Barta's bound for the XXZ model on a 6-site fragment of the face-centred cubic lattice

For 6 spins 1/2, H = Σ (−SᵢˣSⱼˣ − SᵢʸSⱼʸ + SᵢᶻSⱼᶻ) over 7 bonds: 1–3, 1–5, 2–4, 2–5, 3–5, 4–5, 5–6. Bound the lowest energy E with total Sᶻ = 0, and the step from E to the lowest energy with Sᶻ = 1.

Bounds are rounded outwards (lower ones down, upper ones up) unless marked “about”. Errors and the step's range come from the printed bounds.

Every exchange element is −1/2, though the graph has odd loops, so E ≥ min Hψ/ψ for any ψ > 0 on the 20 configurations with 3 spins down. If a counts antiparallel bonds, ψ = 1 has Hψ/ψ = 1.75 − a. As a is at most 5 and averages 7×2×3×3/(6×5) = 21/5, −3.25 ≤ E ≤ −2.450.

Take ψ = tᵃ with t = 1.78. Exchanging an antiparallel bond's spins adds −½t^(the change in a) to the diagonal energy. The worst configuration at each a:
a | configurations | down spins of the worst | Hψ/ψ
5 | 8 | {1,2,5} | −0.75 − ½(3 + 2t⁻¹) ≥ −2.812
4 | 8 | {1,2,3} | −0.25 − ½(2t + 1 + t⁻¹) ≥ −2.811
3 | 4 | {1,3,5} | 0.25 − ½(2t + 1) ≥ −2.030
So E ≥ −2.812. Raising t worsens the row a = 4, and lowering it a = 5. Numerically, those values of a hold 22% and 76% of the true state's weight.

For comparison, H is half the sum of the stars of 1, 2 and 5 bonds around every site, with the minima −(1 + 2)/4, −(2 + 2)/4 and −(5 + 2)/4, so E ≥ ½(−0.75 − 4×1 − 1.75) = −3.25.

The eigenvector certifies −2.79194 ≤ E ≤ −2.79193. Barta's and Rayleigh's bounds, each optimized, with parameters counted after symmetry and errors relative to that upper end:
  tᵃ (1 parameter): −2.812 (0.72%) and −2.7870 (0.18%)
  a factor per bond (2 parameters): −2.79194 (<0.001%) and −2.79193 (<0.001%)
  + pairs at distance 2 (2 parameters): −2.79194 (<0.001%) and −2.79193 (<0.001%)
Rayleigh's best t is about 1.938, and at its unrounded value Barta's bound is about −2.9.

With 2 spins down, such functions give [−2.414016, −2.414015]. So by them alone the step lies between −2.414016 + 2.79193 = 0.377914 and −2.414015 + 2.79194 = 0.377925. That sector's eigenvector certifies [−2.414016, −2.414015], and the two eigenvectors put the difference in [0.377914, 0.377925].